A ±J spin glass on the triangular lattice, repeating every 9 sites

The infinite triangular lattice consists of the integer points (x, y), with metric R² = x² + xy + y². Spins σ = ±1 have H = −Σ J σσ′, with bonds on the pairs at R² = 1. The couplings have periods (3,0) and (0,3). Counting x from 0 along each row, the rows y = 0 to 2 of a cell are abc, def, ghi. Two letters name a bond, which may cross into the next cell. Unless listed, J = 1.

Sample 1: J = −1 on bi, ce, df, di, gi.
Sample 2: J = −1 on ab, bh, ci, gi.
Sample 3: J = −1 on bd, cg, de, eg, hi.
Sample 4: J = −1 on ag, bc, eg, fh.

Bound each sample's ground-state energy per cell, E₀, over all configurations of the infinite lattice.

Per cell, E = −S + 2W, where S is the sum of the strengths |J|, and W is that sum over the broken (positive) terms. A loop with a negative product of J is frustrated: it must break a bond. If such loops are weighted so that those through each term add to at most its strength, their total weight is at most W. Those tried here repeat no letter, and loops must close in the infinite lattice.

Sample 1 has S = 27. Its shortest candidates have 3 terms (adf, bce, bci, bhi, cef, cgi), and the best weights give W ≥ 4. Breaking ad, bh, ce, ci in every cell would pay for these, but gives abih no break. Allowing up to 4, 5 terms (16, 44 candidates) gives 9/2, 5.
The certificate puts weight 1 on bhi, bce, cgi, adif, abdfc. So E₀ ≥ −27 + 2·5 = −17.
Setting σ = +1 on the whole cell breaks bi, ce, df, di, gi, so W = 5 and E₀ = −17. The shortest loops proved 80% of W. A ground state can break terms with spare strength only at zero density, and here these are ag, ah, de, dg, ef, eg, eh, fh, gh.

Sample 2 has S = 27. Its shortest candidates have 3 terms (abd, bci, bhi, dgi), and the best weights give W ≥ 3. Breaking ab, bi, dg in every cell would pay for these, but gives adbh no break. Allowing up to 4 terms (14 candidates) gives 4.
The certificate puts weight 1/2 on bhi, bci, adbh, abed, abdf, cgdi, degi, dfig. So E₀ ≥ −27 + 2·4 = −19.
Setting σ = +1 on the whole cell breaks ab, bh, ci, gi, so W = 4 and E₀ = −19. The shortest loops proved 75% of W. Strength is spare on ac, af, ag, ah, bc, be, ce, cf, cg, ef, eg, eh, fh, fi, gh, hi.

Sample 3 has S = 27. Its shortest candidates have 3 terms (abd, acg, bhi, cgi, egh, fhi), and the best weights give W ≥ 4. Breaking ab, cg, eg, hi in every cell would pay for these, but gives adbh no break. Allowing up to 4 terms (20 candidates) gives 5.
The certificate puts weight 1 on cgi; 1/2 on bhi, fhi, adbh, ageh, abed, abdf, dehg, efhg. So E₀ ≥ −27 + 2·5 = −17.
Setting σ = +1 on the whole cell breaks bd, cg, de, eg, hi, so W = 5 and E₀ = −17. The shortest loops proved 80% of W. Strength is spare on ac, af, ag, bc, be, bi, ce, cf, df, dg, di, ef, fi.

Sample 4 has S = 27. Its shortest candidates have 3 terms (acg, agh, bce, bci, deg, efh, egh, fhi), and the best weights give W ≥ 4.
The certificate puts weight 1 on agh, bce, deg, efh. So E₀ ≥ −27 + 2·4 = −19.
Setting σ = +1 on the whole cell breaks ag, bc, eg, fh, so W = 4 and E₀ = −19. Strength is spare on ab, ac, ad, af, bd, bh, bi, cf, cg, ci, df, di, fi, gi, hi.

All this took 0.1 s.